Binary alloy on the spinel cation lattice, with V₁, V₂, V₄, V₅′, ε_A and ε_B

The infinite spinel cation lattice has sites (1,1,−3), (3,−1,−1) of type A and (0,0,0), (2,2,0), (2,0,2), (0,2,2) of type B, repeated with periods (4,4,0), (4,0,4) and (0,4,4), with metric R² = x² + y² + z². Each site has an occupation n = 0 or 1, and H = Σ V nᵢnⱼ, counting each pair once, with couplings labelled by symmetry class. A solute atom also costs ε_A on type A and ε_B on type B. A solute atom has n = 1, and a host atom n = 0.

class | R² | example | pairs per site
1 | 8 | (0,0,0) to (2,2,0), B–B | 2
2 | 11 | (−3,1,1) to (0,0,0), A–B | 4
4 | 24 | (0,0,0) to (4,−2,2), B–B | 4
5′ | 27 | (3,3,3) to (0,0,0), A–B, Δz = ±3 | 4/3

Bound the least energy per site E₀ at each concentration θ from 0 to 1, for (V₁, V₂, V₄, V₅′, ε_A, ε_B) = (20, 13, −11, 7, 0, 14), (12, 3, 1, 3, 2, 0) and (10, 2, 1, 7, 0, 0).

With spatial averages θ = ⟨n⟩ and P = ⟨nᵢnⱼ⟩, the energy per site is E = 2V₁P₁ + 4V₂P₂ + 4V₄P₄ + (4/3)V₅′P₅′ + (1/3)ε_A θ_A + (2/3)ε_B θ_B. An inequality that holds in every state of a small cluster can be averaged over all the cluster's symmetry images. That makes it a linear constraint on these moments in any configuration, periodic or not. Below, a, b, c, … are the values on a cluster's sites, in order, and brackets give the classes of their pairs. Coexisting domains of two structures attain the chord between their points (θ, E). Kanamori's method proves a chord to be E₀ by writing E minus the chord as a sum of nonnegative terms. Overall θ = (θ_A + 2θ_B)/3.

For (20, 13, −11, 7, 0, 14), E = (28/3)θ_B + 40P₁ + 52P₂ − 44P₄ + (28/3)P₅′. A search of periodic cells suggests these structures, with moments (θ_A, θ_B, P₁, P₂, P₄, P₅′):
I: the pure host; (0, 0, 0, 0, 0, 0); θ = 0, E = 0
II: solute atoms only at (2,4,−2), (0,0,0), (4,−2,2), (−2,2,4), with periods (8,0,0), (0,8,0), (0,0,8) (24-site cell, space group P4₁32); (0, 1/4, 0, 0, 1/8, 0); θ = 1/6, E = −19/6
III: solute atoms only where 2x + y ≡ 0, 2 mod 8 (12-site cell, space group P4₃22); (0, 1/2, 1/6, 0, 1/3, 0); θ = 1/3, E = −10/3
IV: solute atoms only at (−2,0,−2), (4,2,−2), (2,4,−2), (−2,−2,0), (0,0,0), (4,4,0), (4,−2,2), (2,0,2), (0,2,2), (2,−2,4), (−2,2,4), (0,4,4), with periods (8,0,0), (0,8,0), (0,0,8) (24-site cell, space group P4₁32); (0, 3/4, 1/2, 0, 5/8, 0); θ = 1/2, E = −1/2
V: host atoms on type A and solute atoms on type B; (0, 1, 1, 0, 1, 0); θ = 2/3, E = 16/3
VI: the pure solute; (1, 1, 1, 1, 1, 1); θ = 1, E = 200/3

On the triangle a (0,0,0), b (2,2,0), c (4,−2,2) [types BBB; ab in class 1; ac, bc in 4], the integer N = a+b−c has ⟨N⟩ = θ_B and ⟨N²⟩ = 3θ_B + 2P₁ − 4P₄, so N(N−1) ≥ 0 gives L₁ = θ_B + P₁ − 2P₄ ≥ 0.
Chord I–II is exact, as E + 19θ = 22L₁ + (19/3)θ_A + 18P₁ + 52P₂ + (28/3)P₅′ ≥ 0.
On the regular tetrahedron a (0,0,0), b (2,2,0), c (2,0,2), d (0,2,2) [types BBBB; all pairs in class 1], N = a+b+c+d has ⟨N⟩ = 4θ_B and ⟨N²⟩ = 4θ_B + 12P₁, so (N−1)(N−2) ≥ 0 gives L₂ = 1 − 4θ_B + 6P₁ ≥ 0.
Chord II–III is exact, as E − (−θ − 3) = 22L₁ + 3L₂ + (1/3)θ_A + 52P₂ + (28/3)P₅′ ≥ 0.
On a (3,−1,−1), b (0,0,0), c (2,2,0), d (2,0,2), e (0,2,2) [types ABBBB; bc, bd, be, cd, ce, de in 1; ab, ac, ad in 2; ae in 5′], N = a+b+c+d+e has ⟨N⟩ = θ_A + 4θ_B and ⟨N²⟩ = θ_A + 4θ_B + 12P₁ + 6P₂ + 2P₅′, so (N−2)(N−3) ≥ 0 gives L₃ = 3 − 2θ_A − 8θ_B + 6P₁ + 3P₂ + P₅′ ≥ 0.
Chord III–IV is exact, as E − (17θ − 9) = 22L₁ + 3L₃ + (1/3)θ_A + 43P₂ + (19/3)P₅′ ≥ 0.
On (0,0,0), (−3,1,1), (0,2,2) [types BAB; ac in 1; ab, bc in 2], (a+b+c−1)(a+b+c−2) ≥ 0 gives L₄ = 1 − θ_A − 2θ_B + P₁ + 2P₂ ≥ 0.
Chord IV–V is exact, as E − (35θ − 18) = 22L₁ + 18L₄ + (19/3)θ_A + 16P₂ + (28/3)P₅′ ≥ 0.
On (0,0,0), (3,3,3) [types BA; in class 5′], L₅ = ⟨(1−a)(1−b)⟩ = 1 − θ_A − θ_B + P₅′ ≥ 0.
On (0,0,0), (−3,1,1) [types BA; in class 2], L₆ = ⟨(1−a)(1−b)⟩ = 1 − θ_A − θ_B + P₂ ≥ 0.
On (0,0,0), (4,−2,2) [types BB; in class 4], L₇ = ⟨(1−a)(1−b)⟩ = 1 − 2θ_B + P₄ ≥ 0.
Chord V–VI is exact, as E − (184θ − 352/3) = 40L₁ + (28/3)L₅ + 52L₆ + 36L₇ + 20(1 − θ_B) ≥ 0.

The formation energies E − (200/3)θ are −257/18 (II), −230/9 (III), −203/6 (IV) and −352/9 (V). A linear program at fixed θ also bounds E₀, starting from the range that the one-site moments leave each term alone (Fréchet's inequalities). The table gives its bound at the θ of II, III, IV and V as larger clusters are admitted, and the worst gap there, relative to the 712/27 by which V beats a random arrangement with the same θ, which has E = 856/27.

θ | 1/6 | 1/3 | 1/2 | 2/3 | gap
each term alone (Fréchet) | −26/3 | −52/3 | −52/3 | 16/3 | 64%
plus L on ≤ 3 sites | −19/6 | −19/3 | −1/2 | 16/3 | 11%
plus L on ≤ 4 sites | −19/6 | −10/3 | −1/2 | 16/3 | 0
plus L on ≤ 5 sites | −19/6 | −10/3 | −1/2 | 16/3 | 0

For (12, 3, 1, 3, 2, 0), E = (2/3)θ_A + 24P₁ + 12P₂ + 4P₄ + 4P₅′. The candidates are:
I: θ = 0, E = 0
VII: solute atoms only where x + y − z ≡ 4 mod 8 (6-site cell, space group R-3m); (0, 1/4, 0, 0, 0, 0); θ = 1/6, E = 0
VIII: solute atoms on type A and host atoms on type B; (1, 0, 0, 0, 0, 0); θ = 1/3, E = 2/3
IX: solute atoms only where x − y + z ≡ 3, 4, 5 mod 8 (6-site cell, space group R-3m); (1, 1/4, 0, 1/4, 0, 1/4); θ = 1/2, E = 14/3
X: host atoms only where x ≡ 2 mod 4 (6-site cell, space group Imma); (1, 1/2, 1/6, 1/2, 1/6, 1/2); θ = 2/3, E = 40/3
XI: host atoms only where x − y − z ≡ 4 mod 8 (6-site cell, space group R-3m); (1, 3/4, 1/2, 3/4, 1/2, 3/4); θ = 5/6, E = 80/3
VI: θ = 1, E = 134/3

Chord I–VII is exact, as E = (2/3)θ_A + 24P₁ + 12P₂ + 4P₄ + 4P₅′ ≥ 0.
On a (0,−2,−2), b (3,−1,−1), c (0,0,0), d (2,2,0), e (2,0,2) [types BABBB; ac, cd, ce, de in 1; ab, bc, bd, be in 2; ad, ae in 4], N = a+b+c+d+e has ⟨N⟩ = θ_A + 4θ_B and ⟨N²⟩ = θ_A + 4θ_B + 8P₁ + 8P₂ + 4P₄, so (N−1)(N−2) ≥ 0 gives L₈ = 1 − θ_A − 4θ_B + 4P₁ + 4P₂ + 2P₄ ≥ 0.
Chord VII–VIII is exact, as E − (4θ − 2/3) = (2/3)L₈ + (64/3)P₁ + (28/3)P₂ + (8/3)P₄ + 4P₅′ ≥ 0.
On (0,0,0), (2,2,0), (−1,−1,3) [types BBA; ab in 1; ac in 2; bc in 5′], (a+b+c−1)(a+b+c−2) ≥ 0 gives L₉ = 1 − θ_A − 2θ_B + P₁ + P₂ + P₅′ ≥ 0.
Chord VIII–IX is exact, as E − (24θ − 22/3) = (8/3)L₄ + (2/3)L₈ + 4L₉ + (44/3)P₁ + (8/3)P₄ ≥ 0.
On the tetrahedron a (−2,−2,0), b (0,0,0), c (2,0,2), d (0,2,2) [types BBBB; ab, bc, bd, cd in 1; ac, ad in 4], N = a+b+c+d has ⟨N⟩ = 4θ_B and ⟨N²⟩ = 4θ_B + 8P₁ + 4P₄, so (N−1)(N−2) ≥ 0 gives L₁₀ = 1 − 4θ_B + 4P₁ + 2P₄ ≥ 0.
Chord IX–X is exact, as E − (52θ − 64/3) = (8/3)L₃ + (4/3)L₅ + 4L₆ + 2L₁₀ + 6(1 − θ_A) ≥ 0.
On the sites of L₁₀, N = a+b+c+d has ⟨N⟩ = 4θ_B and ⟨N²⟩ = 4θ_B + 8P₁ + 4P₄, so (N−2)(N−3) ≥ 0 gives L₁₁ = 3 − 8θ_B + 4P₁ + 2P₄ ≥ 0.
On the sites of L₂, N = a+b+c+d has ⟨N⟩ = 4θ_B and ⟨N²⟩ = 4θ_B + 12P₁, so (N−2)(N−3) ≥ 0 gives L₁₂ = 3 − 8θ_B + 6P₁ ≥ 0.
Chord X–XI is exact, as E − (80θ − 40) = 4L₅ + 12L₆ + 2L₁₁ + (8/3)L₁₂ + 10(1 − θ_A) ≥ 0.
On (0,0,0), (2,2,0) [types BB; in class 1], L₁₃ = ⟨(1−a)(1−b)⟩ = 1 − 2θ_B + P₁ ≥ 0.
Chord XI–VI is exact, as E − (108θ − 190/3) = 4L₅ + 12L₆ + 4L₇ + 24L₁₃ + (58/3)(1 − θ_A) ≥ 0.
The formation energies E − (134/3)θ are −67/9 (VII), −128/9 (VIII), −53/3 (IX), −148/9 (X) and −95/9 (XI).

For (10, 2, 1, 7, 0, 0), E = 20P₁ + 8P₂ + 4P₄ + (28/3)P₅′. The candidates are:
I: θ = 0, E = 0
VIII: θ = 1/3, E = 0
XII: solute atoms only at (1,1,−3), (3,−1,−1), (−1,3,−1), (3,7,−1), (0,0,0), (−2,6,0), (1,−3,1), (5,1,1), (1,5,1), (−1,−1,3), (−1,7,3), (1,1,5), (5,5,5), (1,9,5), (−2,0,6), (0,6,6), (3,−1,7), (−1,3,7), (3,7,7), (1,5,9), with periods (8,0,0), (4,12,0), (4,0,12) (54-site cell, space group I4₁/amd); (8/9, 1/9, 0, 1/9, 0, 0); θ = 10/27, E = 8/9
IX: θ = 1/2, E = 13/3
X: θ = 2/3, E = 38/3
XI: θ = 5/6, E = 25
VI: θ = 1, E = 124/3

Chord I–VIII is exact, as E = 20P₁ + 8P₂ + 4P₄ + (28/3)P₅′ ≥ 0.
Chord VIII–XII is exact, as E − (24θ − 8) = 8L₉ + 12P₁ + 4P₄ + (4/3)P₅′ ≥ 0.
On a (0,−2,−2), b (−2,0,−2), c (−2,−2,0), d (0,0,0), e (2,2,0), f (−3,1,1), g (2,0,2), k (0,2,2) [types BBBBBABB], add these lines, whose means follow the arrows:
  2k − (a + e + g) → −θ_B
  bc + bd + cd + de + dg + dk + eg + ek + gk → 9P₁
  −(bf + cf + df) − 3fk → −6P₂
  ae + ag + be + bk + cg + ck → 6P₄
  3af → 3P₅′
  bg + ce − 2ak → 0, in a further class 6″, with R² = 32
Over 2⁸ states the least sum is −1, so L₁₄ = 1 − θ_B + 9P₁ − 6P₂ + 6P₄ + 3P₅′ ≥ 0.
Chord XII–IX is not proved: E − ((186/7)θ − 440/49) = (6/49)L₅ + (428/49)L₉ + (6/49)L₁₄ + (498/49)P₁ + (160/49)P₄ + (16/147)P₅′ ≥ 0 falls 4/147 short, at moments (6/7, 1/7, 0, 1/7, 0, 0) for which no structure was found.
Chord IX–X is exact, as E − (50θ − 62/3) = (5/3)L₂ + (1/3)L₃ + 9L₅ + 7L₆ + 2L₁₀ ≥ 0.
Chord X–XI is exact, as E − (74θ − 110/3) = (28/3)L₅ + 8L₆ + 2L₁₁ + 2L₁₂ + (22/3)(1 − θ_A) ≥ 0.
Chord XI–VI is exact, as E − (98θ − 170/3) = (28/3)L₅ + 8L₆ + 4L₇ + 20L₁₃ + (46/3)(1 − θ_A) ≥ 0.
The formation energies E − (124/3)θ are −124/9 (VIII), −1168/81 (XII), −49/3 (IX), −134/9 (X) and −85/9 (XI).

The searches whose results were kept took 2 s.